SU(4) electrons at fillings 1/2, 3/5 and 5/3 of the n = 2 Landau level, between two metal gates

Electrons with four degenerate flavours on the infinite plane are confined to the n = 2 Landau level, with ν particles per flux quantum. Lengths are in magnetic lengths ℓ, and energies in e²/ℓ. Metal planes lie at distance 1 on both sides. The pair potential is v(r) = Σⱼ (−1)ʲ/√(r² + 4j²), summed over all integers j, with transform v̂(k) = 2π tanh(k)/k. The level's form factor is F = 1 − x + (1/8)x², with x = k². We bound ε, the least interaction energy per particle less the uniform mean field, over all flavour states, in this projected model.

Bounds are rounded outwards: lower ones and their terms down, and upper ones (the trial states' energies) up. Gaps and percentages come from the printed numbers.

The guiding centres Rⱼ have a structure factor s = ⟨|Σⱼ exp(ik·Rⱼ)|²⟩/N ≥ 0, averaged over angles and without the mean density's peak. Write x = k² and [f] = ∫s f exp(−x/2) dx. A particle has on average aₘ = 2ν − 2(−1)ᵐ + [Lₘ] ≥ 0 partners of relative angular momentum m, with Laguerre's Lₘ(x). Swapping a pair's flavours gives −(−1)ᵐ, so the SU(4) generators' structure factor, also nonnegative, has moments [Lₘ]′ = 15/2 − (5/4)aₘ for even m and −15/2 + (3/4)aₘ for odd m. With U = (1 − x + (1/8)x²)² v̂/(4π), ε = ε₀ + [U]/2, where ε₀ = −½∫U exp(−x/2) dx = −0.21472, rounded down. Since s ≥ 0, any W ≤ U has [W] ≤ [U], and any Y ≥ 0 has [Y] ≥ 0. A certificate is a W whose moment the constraints bound from below. Interval arithmetic proves each inequality for all x > 0.

ν = 1/2.
W = 0.0531L₀ + 0.0341L₂ + 0.0519L₄ + 0.0055L₅ = 0.1446 − 0.3033x + 0.4005x²/2 − 0.2626x³/6 + 0.0794x⁴/24 − 0.0055x⁵/120 ≤ U

x | 0.5 | 1.2 | 2.5 | 4 | 7.8 | 9.5 | 17.5
U | 0.1215 | 0.0001 | 0.1501 | 0.2410 | 0.1151 | 1.250 | 56.68
W | 0.0377 | 0.0001 | 0.0788 | 0.1343 | 0.1150 | 1.211 | 56.66

So [W] = 0.2672 − 0.2892ν + 0.0531a₀ + 0.0341a₂ + 0.0519a₄ + 0.0055a₅, and ε ≥ −0.21472 + 0.06130 = −0.15342.

ν = 3/5.
W = 0.0524275L₀ + 0.03384L₂ + 0.0512L₄ + 0.00501L₅ = 0.1424775 − 0.29753x + 0.39114x²/2 − 0.2549x³/6 + 0.07625x⁴/24 − 0.00501x⁵/120 ≤ U
Y = 0.00001L₀ ≥ 0

x | 0.5 | 1.2 | 2.5 | 4 | 7.6 | 9.5 | 18.9
U | 0.1215 | 0.0001 | 0.1501 | 0.2410 | 0.0692 | 1.250 | 82.28
W | 0.0375 | 0.0001 | 0.0772 | 0.1331 | 0.0691 | 1.189 | 82.27
Y | 0.00001 | 0.00001 | 0.00001 | 0.00001 | 0.00001 | 0.00001 | 0.00001

So [W] − [Y]′ = 0.26484 − 0.284955ν + 0.05244a₀ + 0.03384a₂ + 0.0512a₄ + 0.00501a₅, and ε ≥ −0.21472 + 0.04693 = −0.16779.

ν = 5/3. No short certificate was found that gains much.

Upper bounds come from Hartree–Fock states with full flavours and one partly filled. Uniform occupation f of a flavour gives its particles fε₀. One crystal that converged poorly is left out.

State | ν = 1/2 | ν = 3/5 | ν = 5/3
uniform occupation | −0.1073 | −0.1288 | −0.1860
stripes | −0.1318 (period 6.2) | −0.1477 (period 6.1) | −0.1919 (period 6.1)
triangular Wigner crystal | −0.1151 | – | −0.1884 (of holes)
triangular crystal of 2-particle bubbles | −0.1227 | −0.1457 (of holes) | −0.1926 (of holes)
triangular crystal of 3-particle bubbles | −0.1295 | −0.1482 (of holes) | −0.1920 (of holes)
triangular crystal of 4-particle bubbles | −0.1284 | −0.1438 (of holes) | −0.1895 (of holes)

Optimized lower bounds follow, first from the pair constraints up to a given m, and last with one group of them left out.

Constraints | ν = 1/2 | ν = 3/5 | ν = 5/3 | Time
s ≥ 0 alone | −0.2148 | −0.2148 | −0.2148 | –
m ≤ 1 | −0.2148 | −0.2148 | −0.2148 | 0.1 s
m ≤ 3 | −0.2148 | −0.2148 | −0.2148 | 0.1 s
m ≤ 5 | −0.1534 | −0.1678 | −0.2148 | 0.08 s
m ≤ 7 | −0.1534 | −0.1678 | −0.2148 | 0.2 s
m ≤ 11 | −0.1532 | −0.1676 | −0.2148 | 0.2 s
m ≤ 15 | −0.1532 | −0.1676 | −0.2148 | 0.2 s
m ≤ 19 | −0.1532 | −0.1676 | −0.2148 | 0.3 s
m ≤ 18 without aₘ ≥ 0 | −0.2148 | −0.2148 | −0.2148 | –
m ≤ 19 without the flavour channel | −0.1532 | −0.1676 | −0.2148 | –

With gaps relative to the best trial energy:
At ν = 1/2, −0.1532 ≤ ε ≤ −0.1318 (16%); at maximal polarization, the pair constraints of the one partly filled flavour give ε ≥ −0.1525.
At ν = 3/5, −0.1676 ≤ ε ≤ −0.1482 (13%); at maximal polarization, the pair constraints of the one partly filled flavour give ε ≥ −0.1633.
At ν = 5/3, −0.2148 ≤ ε ≤ −0.1926 (12%); at maximal polarization, the pair constraints of the one partly filled flavour give ε ≥ −0.1963.

The first amplitudes at the relaxations' optima are uncertified, and 0 means under 0.0005. They're left out for ν = 5/3.

m | 0 | 1 | 2 | 3 | 4 | 5 | 6 | 7
pseudopotential Vₘ | 0.156 | 0.0475 | 0.0861 | 0.0501 | 0.0922 | 0.0324 | 0.0157 | 0.00833
ν = 1/2: aₘ with pair constraints | 0 | 2.18 | 0 | 0.50 | 0 | 0 | 1.98 | 3.33
in the best trial state | 0 | 1.96 | 0 | 1.29 | 0 | 1.61 | 0 | 1.96
ν = 3/5: aₘ with pair constraints | 0 | 2.52 | 0 | 1.34 | 0 | 0 | 3.11 | 2.49
in the best trial state | 0 | 2.36 | 0 | 1.91 | 0 | 2.00 | 0 | 2.34